Anticommutation bounds for the XY model on an 11-site fragment of the triangular lattice

With Pauli matrices X, Y, Z on 11 sites, H is the sum of
2XᵢXⱼ + YᵢYⱼ on i–j = 1–2, 1–4, 1–5, 2–5, 3–4, 3–6, 4–5, 4–6, 6–7, 6–8, 7–8, 8–9, 8–10, 9–10, 9–11, 10–11
Bound its lowest eigenvalue E₀.

Bounds, including those on the stars' eigenvalues, are rounded outwards (lower ones down, upper ones up). Percentages come from the printed bounds.

The 32 terms alone give E₀ ≥ −16×2 − 16×1 = −48. If strings P anticommute in pairs, (Σ cP)² = Σ c². Split H into such groups, and add up their minima:
  2X₁X₂ + Y₂Y₅ ≥ −√5
  Y₁Y₂ + 2X₁X₅ ≥ −√5
  2X₁X₄ + Y₁Y₅ ≥ −√5
  Y₁Y₄ + 2X₄X₅ ≥ −√5
  2X₂X₅ + Y₄Y₅ ≥ −√5
  2X₃X₄ + Y₄Y₆ ≥ −√5
  Y₃Y₄ + 2X₃X₆ ≥ −√5
  Y₃Y₆ + 2X₆X₈ ≥ −√5
  2X₄X₆ + Y₆Y₇ ≥ −√5
  2X₆X₇ + Y₇Y₈ ≥ −√5
  Y₆Y₈ + 2X₈X₁₀ ≥ −√5
  2X₇X₈ + Y₈Y₉ ≥ −√5
  2X₈X₉ + Y₈Y₁₀ ≥ −√5
  2X₉X₁₀ + Y₉Y₁₁ ≥ −√5
  Y₉Y₁₀ + 2X₁₀X₁₁ ≥ −√5
  2X₉X₁₁ + Y₁₀Y₁₁ ≥ −√5
So E₀ ≥ −16×√5 ≥ −35.778.

Or split H into stars, each with half of each of one site's bonds. Their lowest eigenvalues are at least −3.233 for {1,5,9,10}, −2.237 for {2,3,7,11} and −4.175 for {4,6,8}, so E₀ ≥ −34.405.

From above, take a stabilizer state with X₁X₂ = X₁X₄ = X₂X₅ = X₃X₆ = Y₃Y₆ = X₇X₈ = X₈X₉ = X₈X₁₀ = X₉X₁₁ = −1. Then X₄X₅ = X₁X₂·X₁X₄·X₂X₅ = −1, X₁₀X₁₁ = X₈X₉·X₈X₁₀·X₉X₁₁ = −1, X₁X₅ = X₁X₂·X₂X₅ = +1 (frustrated) and X₉X₁₀ = X₈X₉·X₈X₁₀ = +1 (frustrated). The other 19 terms average 0, as each anticommutes with one of these (Y₁Y₂ with X₁X₄, Y₁Y₄ with X₁X₂, Y₁Y₅ with X₁X₂, Y₂Y₅ with X₁X₂, X₃X₄ with Y₃Y₆, Y₃Y₄ with X₁X₄, Y₄Y₅ with X₁X₄, X₄X₆ with Y₃Y₆, …). So E₀ ≤ −10×2 − 1 + 2×2 = −17.

A Lanczos vector on 2048 states certifies E₀ ≤ −19.63562. Relative to that upper bound, the groups are 82% off, the stars 75% and the stabilizer state 13%. A moment bound minimizes ⟨H⟩ requiring only ⟨O†O⟩ ≥ 0, for O in the span of 1 and:
  the 33 single Paulis (63 moments after symmetry): E₀ ≥ −27.001, 38% off
  the 32 terms, knowing only which anticommute (Lovász): E₀ ≥ −35.778, 82% off
  the terms, with their true products (130 moments): E₀ ≥ −20.553, 4.7% off
  + all strings on a site or bond (525 moments, 0.3 s): E₀ ≥ −20.003, 1.9% off
  + products of touching terms (988 moments, 2 s): E₀ ≥ −19.687, 0.26% off
  + products of any two terms (3036 moments, 66 s): E₀ ≥ −19.63647, 0.0043% off

Uncertified means of each type of term:
term | Lovász | last relaxation | a ground state
XX | −0.894 | −0.452 | −0.452
YY | −0.447 | −0.325 | −0.325